Ground-state bootstrap of three planar rotors with cosine coupling

The angles φⱼ have period 2π, and nⱼ = −i ∂/∂φⱼ has no cut-off. H = n₁² + n₂² + n₃² + V, with
  V = cos φ₁ + cos φ₂ + cos φ₃ + 4 cos(φ₁ + φ₂) − cos(φ₁ − φ₃) + 2 cos(φ₂ + φ₃).
Bound the ground energy E₀ on both sides.

Bounds, including derived ones, are rounded outwards (lower ones down, upper ones up). Gaps and growth factors come from the printed numbers.

The ground state is invariant under (φ₁, φ₂, φ₃) → (−φ₁, −φ₂, −φ₃). For an angle θ, write i[H, θ] = 2κm with [θ, m] = i, and V′ = i[m, V]. The stationarity of m sin tθ is the recursion 2κt⟨m cos tθ m⟩ = ⟨V′ sin tθ⟩ − ½κt³⟨cos tθ⟩. For instance, at t = 1:
  θ = φ₁ + φ₂: κ = 2, m = 0.5n₁ + 0.5n₂, V′ = −0.5 sin φ₁ − 0.5 sin φ₂ − 4 sin(φ₁ + φ₂) + 0.5 sin(φ₁ − φ₃) − sin(φ₂ + φ₃)
    ⟨m cos θ m⟩ = (−8 − ⟨cos φ₁⟩ − ⟨cos φ₂⟩ − 4⟨cos(φ₁ + φ₂)⟩ − 2⟨cos(φ₁ − φ₃)⟩ + ⟨cos(φ₂ + φ₃)⟩ + ⟨cos(2φ₁ + φ₂)⟩ + ⟨cos(φ₁ + 2φ₂)⟩ + 8⟨cos(2φ₁ + 2φ₂)⟩ − ⟨cos(2φ₁ + φ₂ − φ₃)⟩ + 2⟨cos(φ₁ + 2φ₂ + φ₃)⟩)/16
  θ = φ₁: κ = 1, m = n₁, V′ = −sin φ₁ − 4 sin(φ₁ + φ₂) + sin(φ₁ − φ₃)
    ⟨m cos θ m⟩ = −0.25 − 0.25⟨cos φ₁⟩ − ⟨cos φ₂⟩ + 0.25⟨cos φ₃⟩ + 0.25⟨cos 2φ₁⟩ + ⟨cos(2φ₁ + φ₂)⟩ − 0.25⟨cos(2φ₁ − φ₃)⟩
  θ = φ₁ − φ₃: κ = 2, m = 0.5n₁ − 0.5n₃, V′ = −0.5 sin φ₁ + 0.5 sin φ₃ − 2 sin(φ₁ + φ₂) + sin(φ₁ − φ₃) + sin(φ₂ + φ₃)
    ⟨m cos θ m⟩ = (2 − ⟨cos φ₁⟩ − ⟨cos φ₃⟩ − 2⟨cos(φ₁ + φ₂)⟩ − 4⟨cos(φ₁ − φ₃)⟩ − 4⟨cos(φ₂ + φ₃)⟩ + ⟨cos(2φ₁ − φ₃)⟩ + ⟨cos(φ₁ − 2φ₃)⟩ + 4⟨cos(2φ₁ + φ₂ − φ₃)⟩ − 2⟨cos(2φ₁ − 2φ₃)⟩ + 2⟨cos(φ₁ − φ₂ − 2φ₃)⟩)/16

For a real periodic F, H is the local energy ε = (H exp F)/exp F plus a positive form in the operators ∂ⱼ − ∂ⱼF. Take
  F = −0.41 cos φ₁ − 0.46 cos φ₃ − 0.74 cos(φ₁ + φ₂) + 0.29 cos(φ₁ − φ₃) − 0.45 cos(φ₂ + φ₃)
  ∂₁F = 0.41 sin φ₁ + 0.74 sin(φ₁ + φ₂) − 0.29 sin(φ₁ − φ₃)
  ∂₂F = 0.74 sin(φ₁ + φ₂) + 0.45 sin(φ₂ + φ₃)
  ∂₃F = 0.46 sin φ₃ + 0.29 sin(φ₁ − φ₃) + 0.45 sin(φ₂ + φ₃)
  ε = −1.02405 + 0.7234 cos φ₁ + 0.4896 cos φ₂ + 0.6589 cos φ₃ + 0.08405 cos 2φ₁ + 2.6505 cos(φ₁ + φ₂) − 0.753 cos(φ₁ − φ₃) + 1.3146 cos(φ₂ + φ₃) + 0.1058 cos 2φ₃ + 0.3034 cos(2φ₁ + φ₂) − 0.1189 cos(2φ₁ − φ₃) − 0.1334 cos(φ₁ − 2φ₃) + 0.207 cos(φ₂ + 2φ₃) + 0.5476 cos(2φ₁ + 2φ₂) − 0.2146 cos(2φ₁ + φ₂ − φ₃) + 0.0841 cos(2φ₁ − 2φ₃) + 0.333 cos(φ₁ + 2φ₂ + φ₃) − 0.1305 cos(φ₁ − φ₂ − 2φ₃) + 0.2025 cos(2φ₂ + 2φ₃)
A sum of squares proves ε ≥ −4.58, so E₀ ≥ −4.58.

At level L, an operator O combines products of up to L of V's exponentials, and of up to L − 1 with one nⱼ. Every state has ⟨O†O⟩ ≥ 0, and the ground state is stationary and has ⟨O†[H, O]⟩ ≥ 0 too. The least and greatest ⟨H⟩ that they allow bound E₀, by exactly checked semidefinite duals. The gap is from the lower bound to the best trial energy, relative to the zero-point energy, E₀ − min V ≈ 3.84.

L | operators | lower, from ⟨O†O⟩ alone | lower | upper | gap | seconds
1 | 16 | −4.57 | −4.49 | none | 0.087 | 0.09
2 | 94 | −4.191 | −4.1655 | −3.27 | 0.0023 | 30

Trial states give E₀ ≤ −3.65 (a product state) and E₀ ≤ −4.1565 (all |nⱼ| ≤ 9). With constraints left out at level 2:

restriction | lower | distance from the best trial energy grows by
⟨O†[H, O]⟩ ≥ 0 only at level 1, stationarity kept | −4.188 | ×3.5
no new operator uses φ₁ | −4.169 | ×1.4
no new operator uses φ₂ + φ₃ | −4.171 | ×1.6

The constraints bound other means too. The last two columns are uncertified.

mean of | certified at level 2, with ⟨H⟩ ≤ the trial energy | an optimum of ⟨O†O⟩ ≥ 0 at level 1 | product state
cos(φ₁ + φ₂) | [−0.7643, −0.7565] | −0.76 | −0.69
cos(φ₁ − φ₃) | [0.694, 0.707] | 0.71 | 0.68
cos(φ₂ + φ₃) | [−0.706, −0.693] | −0.70 | −0.67
cos φ₁ | [−0.706, −0.673] | −0.68 | −0.84

O = −sin φ₁ − sin φ₂ − 0.9 sin φ₃ + 0.1 sin(φ₁ + φ₂) has zero mean, ⟨O[H, O]⟩ ≤ 1.727 and ⟨O²⟩ ≥ 2.29, so E₁ − E₀ ≤ 0.755 (diagonalization gives 0.605). Second-order perturbation theory gives −6.75, which is provably too low. The harmonic approximation min V + ½Σω, with min V ≈ −8 and ω ≈ 0.67, 3.22, 4.38, gives −3.865, which is provably too high.